Two electrons in a double well, in one dimension

Two electrons (ħ = m = 1) move in the continuum on the whole line, in the potential v(x) = −3.5 exp(−(x + 1.25)²) − 3 exp(−(x − 1.25)²). They have the softened Coulomb repulsion w(r) = 2/√(r² + 1). E is the lowest singlet, and E′ the lowest triplet.

Bounds, including those on v, orbital energies and Onsager's cost, are rounded outwards (lower ones down, upper ones up). Gaps and the percentage recovered come from the printed numbers.

Cutting the line at ±6 with Neumann conditions can only lower E, and v ≥ −0.001 outside. With one or two electrons out there, their repulsion dropped and the rest bounded as below, the energy is at least −2.437 − 0.001 = −2.438 or −2 × 0.001 = −0.002. So a lower bound for |x| < 6 holds on the whole line, up to −2.438.

Inside the cuts, orbitals 1 to 4 have energies of at least −2.437, −1.993, −0.765, −0.155. Dropping w gives E ≥ −2 × 2.437 = −4.874.

Onsager: w is positive definite, so the two electrons with countercharges 1.1 and 0.8 at −1.25 and 1.25 have energy ≥ 0, self-terms included. In place of their repulsion, v gains 1.1w(|x + 1.25|) + 0.8w(|x − 1.25|), at a cost of ½(2 + 1.1² + 0.8²)w(0) + 0.88w(2.5) ≤ 4.504. The new levels inside the cuts give E ≥ 2 × 0.117 − 4.504 = −4.270, recovering 51% of w's effect (about 1.19).

A preliminary trial state gives E ≤ −3.68. Bazley's inequality w ≥ P[P(w + c)⁻¹P]⁻¹P − c holds for any projection P and shift c > 0. If P keeps the orbital products with energy under the cutoff −3.68 + c, all others stay at or above −3.68, and a finite matrix gives the bound. For the orbitals (1,1) alone, ⟨w⟩ ≈ 1.597 would become 1/0.3955 − 1 ≈ 1.528 at c = 1. The cutoff −2.68 keeps five singlets and gives −3.682. The final trial state's main configurations in the first eight orbitals have these uncertified weights.
orbitals | energy | in that matrix's lowest state | in the final trial state
(1,2) | −2.437 − 1.993 = −4.430 | 0.5926 | 0.5941
(1,1) | −2 × 2.437 = −4.874 | 0.3298 | 0.3276
(2,2) | −2 × 1.993 = −3.986 | 0.0589 | 0.0589
(1,3) | −2.437 − 0.765 = −3.202 | 0.0157 | 0.0155
(2,3) | −1.993 − 0.765 = −2.758 | 0.0030 | 0.0030
(1,4) | −2.437 − 0.155 = −2.592 | left out | 0.0003
(2,4) | −1.993 − 0.155 = −2.148 | left out | 0.0002
all others | – | under 0.0005 | 0.0004

Rayleigh–Ritz with walls at ±6 gives upper bounds, and gaps are relative to w's effect, 1.19.
c | cutoff | Neumann states | lower | upper | gap | time
1 | −2.68 | 5 | −3.6814 | −3.6783 | 0.26% | 50 ms
3 | −0.68 | 19 | −3.68064 | −3.68036 | 0.024% | 40 ms
10 | 6.32 | 107 | −3.6805811 | −3.6805768 | 0.00036% | 50 ms
So −3.6805811 ≤ E ≤ −3.6805768. The trial state has ⟨w⟩ ≈ 0.842 and largest natural occupations 1.466, 0.533, 0.001, under 0.001, with 1.06 and 0.94 electrons nearest to x = −1.25 and 1.25.

The same method encloses the other state.
state | bound without w (inside the cuts) | main orbitals and weight | lower | upper | minus E
lowest triplet | −4.430 | (1,2), 98% | −3.6383086 | −3.6383049 | [0.0422682, 0.0422762]

Other repulsions give:
w | E | E′ − E
0.2/√(r² + 1) | [−4.71542, −4.71541] | [0.36790, 0.36792]
0.5/√(r² + 1) | [−4.48947, −4.48946] | [0.26355, 0.26358]
1/√(r² + 1) | [−4.16110, −4.16109] | [0.13465, 0.13467]
3/√(r² + 1) | [−3.28152, −3.28150] | [0.01870, 0.01873]